Barta's bound for the Heisenberg model on a 9-site fragment of the honeycomb lattice

For 9 spins 1/2, H = Σ Sᵢ·Sⱼ over 9 bonds: 1–2, 2–3, 2–4, 3–5, 4–7, 5–6, 5–8, 7–8, 7–9. Bound the lowest energy E with total Sᶻ = 3/2, and the step from E to the lowest energy with Sᶻ = 5/2.

Bounds are rounded outwards (lower ones down, upper ones up) unless marked “about”. Errors and the step's range come from the printed bounds.

Rotating the sublattice {2,5,7} by π about z (Marshall) makes every exchange element −1/2, so E ≥ min Hψ/ψ for any ψ > 0 on the 84 configurations with 3 spins down. By Lieb–Mattis the ground state has spin (6 − 3)/2 = 3/2, so E is its energy. If a counts antiparallel bonds, ψ = 1 has Hψ/ψ = 2.25 − a. As a is at most 9 and averages 9×2×3×6/(9×8) = 9/2, −6.75 ≤ E ≤ −2.250.

Take ψ = tᵃ with t = 1.47. Exchanging an antiparallel bond's spins adds −½t^(the change in a) to the diagonal energy. The worst configuration at each a:
a | configurations | down spins of the worst | Hψ/ψ
9 | 1 | {2,5,7} | −2.25 − ½(3t⁻² + 6t⁻³) ≥ −3.889
7 | 3 | {1,5,7} | −1.25 − ½(t² + 2t⁻¹ + 2t⁻² + 2t⁻³) ≥ −3.789
6 | 13 | {2,4,5} | −0.75 − ½(t³ + 1 + 2t⁻¹ + t⁻² + t⁻³) ≥ −3.908
5 | 24 | {1,6,7} | −0.25 − ½(2t² + 2t⁻¹ + t⁻²) ≥ −3.323
4 | 27 | {2,4,6} | 0.25 − ½(t³ + t² + t + 1) ≥ −3.654
3 | 10 | {2,3,4} | 0.75 − ½(2t³ + t²) ≥ −3.507
2 | 6 | {1,2,3} | 1.25 − ½(2t³) ≥ −1.927
So E ≥ −3.908. Raising t worsens the row a = 6, and lowering it a = 9. Numerically, those values of a hold 26% and 45% of the true state's weight.

For comparison, H is the sum of the stars of 3 bonds around {2,5,7}, with the minima −(3 + 2)/4, so E ≥ −3×1.25 = −3.75.

The eigenvector certifies −3.60931 ≤ E ≤ −3.60930. Barta's and Rayleigh's bounds, each optimized, with parameters counted after symmetry and errors relative to that upper end:
  tᵃ (1 parameter): −3.900 (8.1%) and −3.433 (4.9%)
  a factor per bond and site (4 parameters): −3.729 (3.3%) and −3.526 (2.3%)
  + pairs at distance 2 (7 parameters): −3.653 (1.2%) and −3.590 (0.53%)
  + all pairs (8 parameters): −3.652 (1.2%) and −3.590 (0.53%)
Rayleigh's best t is about 1.740, and at its unrounded value Barta's bound is about −6.0.

With 2 spins down, such functions give [−2.150957, −2.150956]. So by them alone the step lies between −2.150957 + 3.59 = 1.439043 and −2.150956 + 3.652 = 1.501044. That sector's eigenvector certifies [−2.150957, −2.150956], and the two eigenvectors narrow the difference to [1.458343, 1.458354].